Boundary terms in a cluster bound for the Kondo lattice model on the distorted diamond chain at n = 1

Spin-½ electrons move on an infinite one-dimensional lattice with sites A, B and C in each cell. Each site i also has a localized spin ½, labelled i′. Each cell's bonds, with the far end's cell offset in brackets, are of two types:
  α (strong sides): A–B, C–A(1), with t = 1
  β (weak sides): A–C, B–A(1), with t = 0.8
Coordination numbers are 4 for A, and 2 for B and C.

  H = −Σ_bonds t T_ij + Σ_sites J_K S_i·S_i′,

with T_ij = Σ_σ (c†_iσ c_jσ + h.c.) and S_i the spin at i. Here J_K = 4. There is n = 1 electron per site, and e is the ground-state energy per site.

Take the cluster A0 B0 A1 B1, with sites numbered 1 to 4 in that order. Sites are named by position, so B1 is site B of cell 1. Which equalities between the means of equivalent operators raise its lower bound on e most, starting from equal weights?

Bounds are rounded outwards (lower ones down, upper ones up). Gaps and percentages come from the printed numbers.

Averaging a ground state over the lattice's symmetries keeps its energy and gives equivalent terms equal means. The equivalent sites are B ~ C. So if a cluster operator h has the same total coefficient, for each type of term, as one cell of H, then 3e = ⟨h⟩, which is at least the lowest level λ of h over all sectors of particle number and Sᶻ. Particle–hole symmetry makes a chemical potential unnecessary. A cluster's means refer to the lowest state of h, or to a mixture if there are several. The cluster has the bonds α 12 34, β 23. Equal weights give
  h = −(T_12 + T_34) − 1.6 T_23 + 2(S_1·S_1′ + S_3·S_3′) + 4(S_2·S_2′ + S_4·S_4′),
and e ≥ −3.3617. The largest sector has 346 states. Some of the means that should agree are (uncertified)
  S_1·S_1′ −0.709, S_3·S_3′ −0.596;
  S_2·S_2′ −0.595, S_4·S_4′ −0.712;
  T_12 0.469, T_34 0.453.

Upper bounds come from trial states. Uncorrelated sites, filled at random so as to minimize just the on-site terms, have energy −3. A Fermi sea among frozen local spins (hardly any net spin) gives e ≤ −1.6557. Matrix-product states of bond dimension 16, 40 and 100 give e ≤ −3.1823, −3.1839 and −3.1840. A gap is the distance from a lower bound to −3.1840, relative to the energy −3 + 3.1840 = 0.1840 gained over the uncorrelated sites.

If operators F and G are equivalent in the lattice, a multiple of F − G may be added to h, and the best one forces ⟨F⟩ = ⟨G⟩. We write q_i = n_i − 1, Y_ij = Σ_σ (c†_iσ c_jσ + h.c.)(n_i,−σ − n_j,−σ)² and S_ij = ½ c†_i σ c_j + h.c. (σ being the Pauli matrices). For the five types of operator whose means disagree most, among simple ones on up to three orbitals, imposing just the most violated relation gives
  q_2² − q_4², with mean 0.121: e ≥ −3.3298;
  q_3² − q_1², with mean 0.118: e ≥ −3.3318;
  S_2·S_2′ − S_4·S_4′, with mean 0.117: e ≥ −3.3273;
  S_3·S_3′ − S_1·S_1′, with mean 0.113: e ≥ −3.3302;
  q_1² S_2·S_2′ − q_3² S_4·S_4′, with mean 0.095: e ≥ −3.3094.
Each step below makes such trials and keeps the best, reoptimizing all coefficients. An arrow is a translation, and ~ another symmetry.
step | F | G | their sites | ⟨F⟩, ⟨G⟩ before | both after | lower bound | its rise as a share of the starting gap
1 | q_1² S_2·S_2′ | q_3² S_4·S_4′ | A0 B0 → A1 B1 | 0.001, −0.094 | −0.052 | −3.3094 | 29%
2 | q_4² S_3·S_3′ | q_2² S_1·S_1′ | B1 A1 → B0 A0 | 0.001, −0.051 | −0.024 | −3.2620 | 27%
3 | S_2·S_2′ | S_4·S_4′ | B0 → B1 | −0.672, −0.682 | −0.677 | −3.2615 | 0.3%
4 | T_34 | T_12 | A1 B1 → A0 B0 | 0.512, 0.475 | 0.495 | −3.2569 | 2.6%
5 | Y_12 | Y_34 | A0 B0 → A1 B1 | 0.472, 0.466 | 0.470 | −3.2568 | 0.1%
6 | S_3′·S_13 | S_1′·S_13 | A1 A0 ~ A0 A1 | 0.010, 0.002 | 0.006 | −3.2568 | 0%

At step 2 the largest mismatch, 0.066 between q_2² and q_4², would have gained 0.0123, against 0.0474 for the one kept. Steps 1, 2, 5 and 6 bring in operators that h did not contain. Rounded to three decimals, the final certificate adds to h
  2.056(q_1² S_2·S_2′ − q_3² S_4·S_4′) + 0.043(q_4² S_3·S_3′ − q_2² S_1·S_1′) + 3.908(S_2·S_2′ − S_4·S_4′) + 0.742(T_34 − T_12) + 0.082(Y_12 − Y_34) + 0.005(S_3′·S_13 − S_1′·S_13).
With 0, 1, 2, … electrons the lowest levels are about 0.00, −8.17, −9.744, −9.770, −9.770, −9.770, −9.744, −8.17, 0.00. The proved minimum gives e ≥ −9.7702/3 ≥ −3.2568.

Optimizing the weights of H's terms imposes 3 relations and gives −3.2560. Whole families (on any orbitals, primed or not), with P_ij = c†_i↑ c†_i↓ c_j↓ c_j↑ + h.c. and X_ij = Σ_σ (c†_iσ c_jσ + h.c.)(n_i,−σ − ½), add to that:
family | more relations | lower bound | share of that gap closed
+ q_k² S_i·S_j | 9 | −3.2554 | 0.8%
+ S_i·S_j | 5 | −3.2555 | 0.7%
+ q_i² | 2 | −3.2557 | 0.4%
+ X_ij | 1 | −3.2559 | 0.1%
+ S_k·S_ij | 1 | −3.2559 | 0.1%
+ the families on up to two orbitals together | 12 | −3.2555 | 0.7%
+ the families on up to three orbitals together | 22 | −3.2554 | 0.8%
The single families' largest mismatches at the optimized weights are q_1² S_2·S_2′ −0.007 against q_3² S_4·S_4′ −0.022; S_1′·S_3 −0.016 against S_1·S_3′ −0.025; q_3² 0.083 against q_1² 0.064; X_31 0.017 against X_13 0.0005; S_3′·S_13 0.029 against S_1′·S_13 −0.001.
The families Y_ij, q_i q_j, P_ij and q_i² q_j², with four relations in all, gain next to nothing alone and have no row. The last row took 0.9 s from a warm start, and the six chosen relations reach 99% of its gain over their starting point.

The gap 0.0714 of the best bound splits among the terms of H by the difference of their uncertified means:
term | coefficient per site | mean in the bound | in the best trial state | part of the gap
S_i·S_i′ on A | 4/3 | −0.68018 | −0.68089 | −0.001
S_i·S_i′ on B and C | 8/3 | −0.68055 | −0.71489 | −0.092
T_ij on α bonds | −2/3 | 0.49426 | 0.34242 | 0.101
T_ij on β bonds | −8/15 | 0.38273 | 0.26534 | 0.063

Result: −3.2554 ≤ e ≤ −3.1840, a gap of 39%. The lower bound comes from adding the family q_k² S_i·S_j, by a separate certificate that is not shown.